Building the Kantorovich potential of three electrons on 9 sites of a body-centred cubic lattice

A finite lattice model has three electrons, at most one per site. With coordinates in units of 1/√3, the sites are A (1,0,0), B (1,2,0), C (0,1,1), D (2,1,1), E (0,3,1), F (2,3,1), G (1,0,2), H (1,2,2), J (2,1,3). The softened Coulomb pair energy 500/√(r² + 4) is rounded to w = 224, 217, 194, 181, 177 at squared distances r² = 1, 4/3, 8/3, 11/3, 4. The mean occupations are ρ = A 0.3, B 0.4, C 0.5, D 0.2, E 0.7, F 0.3, G 0.2, H 0.3, J 0.1. A plan is a mixture of configurations (lists of occupied sites) with these means, and V is the least mean repulsion of any plan. No quantum state with these occupations has less.

The pair energies are
    B   C   D   E   F   G   H   J
A 217 224 224 181 181 217 194 181
B     224 224 224 224 194 217 181
C         217 217 194 224 224 194
D             194 217 224 224 217
E                 217 181 224 177
F                     181 224 194
G                         217 224
H                             224

Given any potential u on the sites, call a configuration's repulsion minus its sum of u its net energy. If c is the lowest of the 84 net energies, averaging gives V ≥ c + Σ u_i ρ_i. Start from u = 0. The lowest configuration is AEJ, so V ≥ c = 181 + 181 + 177 = 539.

If every lowest configuration has at most k electrons in a set S, but ρ(S) > k, raising u on S by δ gains δ(ρ(S) − k), until a fuller configuration ties. Each step scans many sets for an S with a large gain. It lists the configurations that are lowest, then one that ties with them soonest and its present net energy.
1. S = BCDEFH has ρ = 2.4 but gets 1 from AEJ. AEF has 2 there, at 579, so δ = 40. Now u = (0, 40, 40, 40, 40, 40, 0, 40, 0), c = 499, V ≥ 595.
2. S = ABCGH has ρ = 1.7 but gets 1 from AEF, AEJ, EFG. ACF has 2 there, at 599 − 40 − 40 = 519, so δ = 20. Now u = (20, 60, 60, 40, 40, 40, 20, 60, 0), c = 479, V ≥ 609.
3. S = D has ρ = 0.2 but gets none from ACF, AEF, AEH, AEJ, AFH, BCJ, BEG, BFG, CFG, EFG. CDE has 1 there, at 628 − 60 − 40 − 40 = 488, so δ = 9. Now u = (20, 60, 60, 49, 40, 40, 20, 60, 0), c = 479, V ≥ 610.8.
4. S = BCEFH has ρ = 2.2 but gets at most 2 from ACF, AEF, AEH, AEJ, AFH, BCJ, BEG, BFG, CDE, CDF, CFG, EFG. BCF has 3 there, at 642 − 60 − 60 − 40 = 482, so δ = 3. Now u = (20, 63, 63, 49, 43, 43, 20, 63, 0), c = 473, V ≥ 611.4.

The lowest configurations can now be mixed into ρ, and such a plan attains the bound:
probability | configuration | repulsion | sum of u
0.3 | AEH | 181 + 194 + 224 = 599 | 126
0.2 | BCF | 224 + 224 + 194 = 642 | 169
0.2 | CDE | 217 + 217 + 194 = 628 | 155
0.1 | BCJ | 224 + 181 + 194 = 599 | 126
0.1 | BEG | 224 + 194 + 181 = 599 | 126
0.1 | EFG | 217 + 181 + 181 = 579 | 106
Hence V = 0.3·599 + 0.2·642 + 0.2·628 + 0.1·599 + 0.1·599 + 0.1·579 = 611.4, which is 203.78 below the mean field, Σ_{i<j} w_ij ρ_i ρ_j = 815.18. Relative to that 203.78, the gap was 36% initially, 8.0% after step 1, 1.2% after step 2 and 0.29% after step 3.

A state with this density exceeds V by its mean net energy above c. The next configurations are AEJ (3 above), BCH (3 above), BEJ (3 above), CFJ (3 above), CEF (6 above) and ABH (9 above), which ties with two others. So any state with this density, quantum or classical, whose repulsion is at most 611.7 has at least 90% of its probability on the 13 lowest ones.